Grand potential of free fermions on a three-dimensional net with coordination 3, 4, 5 and 6 at T = 1

The infinite net has sites A to E in each cell (r₁,r₂,r₃). The bonds are A–B, A–C, A–E(1,−1,0), B–B(0,0,1), B–D, B–E(1,−1,0), C–D, C–D(0,−1,0), C–E, D–E, E–E(0,0,1) and their translates, where a bare letter means cell 0. Spinless fermions hop with the one-particle matrix h, whose elements are −1 on every bond, with site energies −1 on A, C, D, E and 1 on B measured from the chemical potential. With Boltzmann's constant 1, bound W = −3/10 − T ln 2 − Ω, where Ω is the grand potential per site.

Bounds are rounded outwards (lower ones down, upper ones up), and the gaps between them come from the printed numbers.

Over h's eigenvalues ε, Ω = ⟨ε⟩/2 − T⟨ln 2cosh(ε/2T)⟩. So W is the mean of g(x) = ln cosh((1/2)√x) over the spectrum of x = h². As a sum of T ln(1 + x/ν²) over Matsubara frequencies ν, g has derivatives of alternating sign. The absolute entries of h map the site weights (3, 4, 3, 3, 5) to (15, 23, 17, 18, 28), at most 6 times as much, so x ≤ 36.

Summing the squares in a row of hᵏ gives the diagonal of h²ᵏ.
At A, h²: 4×1² = 4; h⁴: 4² + 3² + 2×2² + 9×1² = 42; h⁶: 12² + 3×10² + 6² + 5×5² + 3² + 3×2² + 23×1² = 649.
At B, h²: 6×1² = 6; h⁴: 6² + 5×2² + 12×1² = 68; h⁶: 14² + 2×13² + 2×10² + 8² + 4² + 7×3² + 11×2² + 22×1² = 943.
At C, h²: 5×1² = 5; h⁴: 5² + 2×3² + 3×2² + 9×1² = 64; h⁶: 2×15² + 14² + 2×10² + 2×5² + 6×4² + 3² + 5×2² + 26×1² = 1047.
At D, h²: 5×1² = 5; h⁴: 5² + 2×3² + 2×2² + 11×1² = 62; h⁶: 15² + 14² + 13² + 2×10² + 6² + 5² + 5×4² + 3×3² + 7×2² + 25×1² = 1011.
At E, h²: 7×1² = 7; h⁴: 7² + 3×3² + 4×2² + 15×1² = 107; h⁶: 21² + 4×15² + 14² + 12² + 4×5² + 6×4² + 6×3² + 8×2² + 24×1² = 1987.

For k = 0, 1, …, the moments mₖ = ⟨xᵏ⟩ begin 1, 27/5, 343/5, 5637/5, 104431/5, 2086117/5, 43993189/5, 193292817. The means of (36 − x)xᵏ begin 153/5, 629/5, 6711/5, 98501/5, 1673399/5, 31107023/5.

A Gauss, Radau or Lobatto rule replaces the spectrum by a few weighted nodes with the same moments up to order K, fixing none, one or both ends of x's range as nodes. The others are the roots of a polynomial that is orthogonal under the weight which vanishes at those ends. The rule integrates a Hermite interpolant of g, whose remainder has one sign, so rules with a node at 0 give lower bounds and the others upper bounds.
K = 1: Lobatto gives (17/20) g(0) + (3/20) g(36), so W ≥ 0.346.
   Gauss gives g(27/5), so W ≤ 0.563.
K = 2: Radau gives (986/1715) g(0) + (729/1715) g(343/27), so W ≥ 0.474.
   Radau gives 0.9596 g(37/9) + (58/1435) g(36) ≈ 0.4264 + 0.0933, so W ≤ 0.520.
K = 3: Lobatto gives 0.5225 g(0) + 0.46548 g(6711/629) + 0.012047 g(36) ≈ 0 + 0.4550 + 0.0278, so W ≥ 0.482.
   Gauss, from the roots of 493x² − 9462x + 17275, gives 0.7778 g(2.043) + 0.2222 g(17.15) ≈ 0.184 + 0.310, so W ≤ 0.494.
K = 4: Radau, from the roots of 17275x² − 443073x + 2022032, gives 0.4028 g(0) + 0.462592 g(5.93875) + 0.134594 g(19.7095) ≈ 0 + 0.28179 + 0.20705, so W ≥ 0.4888.
   Radau, from the roots of 315571x² − 5424717x + 8459804, gives 0.738348 g(1.7345) + 0.257986 g(15.456) + 0.00366645 g(36) ≈ 0.1497 + 0.3333 + 0.0085, so W ≤ 0.4915.
K = 5: Lobatto, from the roots of x² − 23.14047x + 90.29368, gives 0.3674 g(0) + 0.463606 g(4.96897) + 0.167656 g(18.1715) + 0.001383 g(36) ≈ 0 + 0.242757 + 0.243477 + 0.003194, so W ≥ 0.48942.
   Gauss, from the roots of 2036257x³ − 68854367x² + 557479256x − 582654548, gives 0.647028 g(1.22330) + 0.278128 g(10.6711) + 0.0748436 g(21.9198) ≈ 0.09427 + 0.27190 + 0.12402, so W ≤ 0.49019.

Gaps are relative to the last row's midpoint, W ≈ 0.490, and K = 9 is skipped.
K | W ≥ | W ≤ | gap/W
6 | 0.48985 | 0.49006 | 0.043%
7 | 0.489889 | 0.489947 | 0.012%
8 | 0.489916 | 0.489934 | 0.0037%
10 | 0.4899221 | 0.4899236 | 0.00031%
11 | 0.48992239 | 0.48992283 | 9.0×10⁻⁵%
These rules and 14 exact moments took 0.8 s. The high-temperature series begins with about 0.6750 − 0.3573 + 0.3915 − 0.5504 ≈ 0.1588, with growing terms from the second on. At K = 8, knowing only x ≤ 72 gives W ≤ 0.489940, and having no ceiling W ≤ 0.489947, which multiply the gap by 1.3 and 1.7.

Now reverse the hopping's sign on the A–B bonds.
At A, h²: 4×1² = 4; h⁴: 4² + 2² + 10×1² = 30; h⁶: 10² + 8² + 2×6² + 4² + 6×3² + 2×2² + 23×1² = 337.
At B, h²: 6×1² = 6; h⁴: 6² + 4×2² + 12×1² = 64; h⁶: 2×13² + 2×12² + 8² + 6² + 6×3² + 9×2² + 23×1² = 839.
At C, h²: 5×1² = 5; h⁴: 5² + 2×3² + 2×2² + 9×1² = 60; h⁶: 2×15² + 12² + 10² + 8² + 5×4² + 2×3² + 3×2² + 27×1² = 895.
At D, h²: 5×1² = 5; h⁴: 5² + 2×3² + 2² + 11×1² = 58; h⁶: 15² + 13² + 12² + 10² + 8² + 6×4² + 2×3² + 6×2² + 27×1² = 867.
At E, h²: 7×1² = 7; h⁴: 7² + 2×3² + 4×2² + 16×1² = 99; h⁶: 17² + 4×15² + 12² + 10² + 6×4² + 6×3² + 8×2² + 28×1² = 1643.
The moments become 1, 27/5, 311/5, 4581/5, 75279/5, 1320437/5, …, first differing at m₂. With the same K for both models, it takes K = 4 to prove that this lowers Ω, by W ≥ 0.4987 against the old bound, W ≤ 0.4915.